Counting the levels of the cut-off Coulomb potential

In the continuum in three dimensions, H = −½∇² + V(r) in atomic units, with V(r) = −1/(r + 5). For E = −0.005, −0.008 and −0.016, limit the number N(ℓ) of levels below E with angular momentum ℓ, and the total Σ(2ℓ + 1)N(ℓ).

Limits and their constants are rounded outwards to the digits shown (lower ones down, upper ones up), before being turned into whole counts. The tables' limits and the percentages come from the printed numbers.

In t = ln r, N(ℓ) counts the levels of −d²/dt² − q below −λ², where λ = ℓ + ½ and q = r²(E − V)/0.5. At E = −0.005, q = 2r²/(5 + r) − 0.01r², which peaks at r ≈ 100 and vanishes at 195. As q ≤ 90.48 ≤ 10.5², only ℓ ≤ 9 can count (Hardy). Each nodal interval needs its own share of ∫q₊^p dt, where q₊ = max(q, 0) (Bargmann for p = 1, otherwise Glaser–Martin–Grosse–Thirring):
∫q₊ dt ≈ 162.9862, times 1/2, gives N ≤ 81.494/λ
∫q₊² dt ≈ 10168, times 3/16, gives N ≤ 1907/λ³
∫q₊⁴ dt ≈ 5.7889×10⁷, times 945/8192, gives N ≤ 6678000/λ⁷
∫√q₊ dt ≈ 25.118, times 2/π, gives N ≤ 15.991, as V is monotonic (Calogero–Cohn)
Solvable wells in t, with y ∝ r^b, give both limits. Morse's c + A(2y − y²) has ⌈(√A − √(λ² − c))/|b| − ½⌉ levels. A negative count means none. Interval arithmetic proves:
(a) Aimed at ℓ = 6, y = r/100 allows q ≥ −10 + 100(2y − y²), so N ≥ ⌈9.500 − √(λ² + 10)⌉.
(b) Aimed at ℓ = 0, y = (r/100)^(5/4) allows q ≥ −0.28 + 90(2y − y²), so N ≥ ⌈7.089 − 4√(λ² + 0.28)/5⌉.
(c) Aimed at ℓ = 0, y = r/100 allows q ≤ 92(2y − y²), so N ≤ ⌈9.092 − λ⌉.
The table has the three integral limits that depend on λ, which are to be rounded down, and the lettered ones, which are to be rounded up. Then come the range that all the limits prove, Calogero and Cohn's included, and the true N from a validated node count.
ℓ | p=1 | p=2 | p=4 | (a) | (b) | (c) | proved | N
0 | 162.99 | 15300 | 855000000 | 6.29 | 6.50 | 8.60 | 7–9 | 8
1 | 54.4 | 566 | 391000 | 6.00 | 5.81 | 7.60 | 6–8 | 7
2 | 32.6 | 123 | 11000 | 5.46 | 5.04 | 6.60 | 6–7 | 6
3 | 23.3 | 44.5 | 1040 | 4.78 | 4.25 | 5.60 | 5–6 | 5
4 | 18.2 | 20.93 | 179 | 4.00 | 3.46 | 4.60 | 4–5 | 5
5 | 14.9 | 11.5 | 43.9 | 3.15 | 2.66 | 3.60 | 4 | 4
6 | 12.6 | 6.95 | 13.7 | 2.27 | 1.87 | 2.60 | 3 | 3
7 | 10.9 | 4.53 | 5.01 | 1.36 | 1.07 | 1.60 | 2 | 2
8 | 9.59 | 3.11 | 2.09 | 0.43 | 0.27 | 0.60 | 1 | 1
9 | 8.58 | 2.23 | 0.96 | −0.52 | −0.53 | −0.40 | 0 | 0
The total, 269, is bracketed by 7 + 18 + 30 + 35 + 36 + 44 + 39 + 30 + 17 = 256 and 9 + 24 + 35 + 42 + 45 + 44 + 39 + 30 + 17 = 285. For ℓ ≤ 9, Bargmann alone allows 1572, and all the integrals 668. Numerically, as λ rises from ½, N drops at λ ≈ 0.86, 2.25, 3.49, 4.65, 5.77, 6.86, 7.93 and 8.99. These have Σλ ≈ 40.80 and Σλ³ ≈ 1895, which are 50% and 99% of their Lieb–Thirring limits, 81.494 and 1907.

At E = −0.008, q = 2r²/(5 + r) − 0.016r², which peaks at r ≈ 62 and vanishes at 120. As q ≤ 53.25 ≤ 7.5², only ℓ ≤ 6 can count. The integrals are about 92.611, 3414.5, 6753800 and 18.554, so N ≤ 46.31/λ, 640.3/λ³, 779100/λ⁷ and 11.82.
(a) Aimed at ℓ = 4, y = r/62 allows q ≥ −9.77 + 63(2y − y²), so N ≥ ⌈7.437 − √(λ² + 9.77)⌉.
(b) Aimed at ℓ = 0, y = (r/66)^(5/4) allows q ≥ −0.26 + 52(2y − y²), so N ≥ ⌈5.268 − 4√(λ² + 0.26)/5⌉.
(c) Aimed at ℓ = 0, y = r/62 allows q ≤ 54(2y − y²), so N ≤ ⌈6.849 − λ⌉.
ℓ | p=1 | p=2 | p=4 | (a) | (b) | (c) | proved | N
0 | 92.7 | 5130 | 99800000 | 4.27 | 4.69 | 6.35 | 5–7 | 6
1 | 30.9 | 190 | 45600 | 3.97 | 4.0005 | 5.35 | 5–6 | 5
2 | 18.6 | 40.98 | 1280 | 3.43 | 3.22 | 4.35 | 4–5 | 4
3 | 13.3 | 14.94 | 122 | 2.74 | 2.43 | 3.35 | 3–4 | 3
4 | 10.3 | 7.03 | 20.9 | 1.95 | 1.64 | 2.35 | 2–3 | 3
5 | 8.42 | 3.85 | 5.12 | 1.11 | 0.84 | 1.35 | 2 | 2
6 | 7.13 | 2.34 | 1.59 | 0.22 | 0.05 | 0.35 | 1 | 1
The total, 124, is bracketed by 5 + 15 + 20 + 21 + 18 + 22 + 13 = 114 and 7 + 18 + 25 + 28 + 27 + 22 + 13 = 140.

At E = −0.016, q = 2r²/(5 + r) − 0.032r², which peaks at r ≈ 31 and vanishes at 57.5. As q ≤ 22.65 ≤ 5.5², only ℓ ≤ 4 can count. The integrals are about 36.843, 579.71, 208110 and 11.323, so N ≤ 18.43/λ, 108.7/λ³, 24010/λ⁷ and 7.21.
(a) Aimed at ℓ = 3, y = r/31 allows q ≥ −8.49 + 31(2y − y²), so N ≥ ⌈5.067 − √(λ² + 8.49)⌉.
(b) Aimed at ℓ = 0, y = (r/31)^(5/4) allows q ≥ −0.47 + 23(2y − y²), so N ≥ ⌈3.336 − 4√(λ² + 0.47)/5⌉.
(c) Aimed at ℓ = 0, y = r/31 allows q ≤ 23(2y − y²), so N ≤ ⌈4.296 − λ⌉.
ℓ | p=1 | p=2 | p=4 | (a) | (b) | (c) | proved | N
0 | 36.9 | 870 | 3080000 | 2.11 | 2.65 | 3.80 | 3–4 | 3
1 | 12.3 | 32.3 | 1410 | 1.78 | 2.01 | 2.80 | 3 | 3
2 | 7.38 | 6.96 | 39.4 | 1.22 | 1.26 | 1.80 | 2 | 2
3 | 5.27 | 2.54 | 3.74 | 0.51 | 0.48 | 0.80 | 1 | 1
4 | 4.10 | 1.20 | 0.65 | −0.30 | −0.31 | −0.20 | 0 | 0
The total, 29, is bracketed by 3 + 9 + 10 + 7 = 29 and 4 + 9 + 10 + 7 = 30.